A renormalized lower bound for the spin-1 Heisenberg chain with a field along z and a Dzyaloshinskii–Moriya term

Each site n ∈ ℤ has a spin Sₙ of length 1 (ħ = 1), and

H = Σₙ [Sₙ·Sₙ₊₁ − 2 Sᶻₙ + SᶻₙSˣₙ₊₁ − SˣₙSᶻₙ₊₁].

Bound the ground-state energy per site, e, by consistent marginals that a matrix-product tensor compresses.

Bounds are rounded outwards (lower ones down, upper ones up). Gaps come from the printed numbers.

Take the matrix-product state with A(+) = [[12, −6], [6, −1]], A(0) = [[0, 9], [9, 0]] and A(−) = [[−5, −7], [7, 8]]. On the entries 11, 12, 22 of a symmetric M, its transfer map M → ΣAMAᵀ is [[169, −74, 166], [37, −56, −50], [166, 100, 65]], with leading eigenvalue 290.95. Contracting with the left and right fixed points [[0.576, −0.0004], [−0.0004, 0.424]] and [[0.576, 0.0004], [0.0004, 0.424]] (shown rounded) gives ⟨Sₙ·Sₙ₊₁⟩ = −0.8168, ⟨Sᶻₙ⟩ = 0.1460 and ⟨SᶻₙSˣₙ₊₁ − SˣₙSᶻₙ₊₁⟩ = −0.7164, so e ≤ −1.825. Bond dimension χ = 48 gives e ≤ −1.992. The best product state found has −1.667, which puts the correlation energy at about 0.325. Gaps to −1.992, in brackets below, are fractions of that.

Minimizing the energy over density matrices of a window whose left and right marginals agree gives e ≥ −2.565 on 2 sites (176%), −2.120 on 3 (39%), −2.054 on 4 (19%) and −2.032 on 5 (12%), the last in 7 s.

Beyond four sites, keep only ω = (1⊗W⊗1)ρ(1⊗W⊗1)ᵀ, of side 9χ², where W sends the inner spins to the product of their matrices: ++ → [[108, −66], [66, −35]], +0 → [[−54, 108], [−9, 54]], +− → [[−102, −132], [−37, −50]], 0+ → [[54, −9], [108, −54]], 00 → [[81, 0], [0, 81]], 0− → [[63, 72], [−45, −63]], −+ → [[−102, 37], [132, −50]], −0 → [[−63, −45], [72, 63]], −− → [[−24, −21], [21, 15]], and so on. If R and L multiply in one more spin's matrix on the right and on the left, the next length's ω′ ⪰ 0 has tr_right ω′ = (1⊗R)ω(1⊗R)ᵀ and tr_left ω′ = (L⊗1)ω(L⊗1)ᵀ. The true state meets all these conditions whatever the tensor, so each entry below is a lower bound on e. A column ends when it stalls, closes the gap or grows costly.

sites | side of ρ | the tensor above | a χ = 3 tensor with energy −1.922
6 | 729 | −2.034 (13%), 0.2 s | −2.032 (12%), 1 s
8 | 6561 | −2.029 (11%), 0.3 s | −2.012 (6.2%), 3 s
12 | 3¹² | −2.028 (11%), 0.5 s | −2.007 (4.6%), 6 s
16 | 3¹⁶ | not run | −2.006 (4.3%), 9 s
24 | 3²⁴ | not run | −2.006 (4.3%), 17 s

Compression leaves a gap of 0.014 at best in this table, 2.9 times smaller than the 0.040 of five full sites. A random χ = 2 tensor gives −2.035 (13%) on 12 sites. Altogether −2.006 ≤ e ≤ −1.992. The lower bound comes from the table's entry for 24 sites and χ = 3, and the upper from the state with χ = 48, by separate certificates that are not printed.

uncertified mean | optimum on 24 sites, χ = 3 | a trial state of large χ
Sₙ·Sₙ₊₁ | −0.9102 | −0.8924
Sᶻₙ | 0.2143 | 0.2123
SᶻₙSˣₙ₊₁ − SˣₙSᶻₙ₊₁ | −0.6667 | −0.6753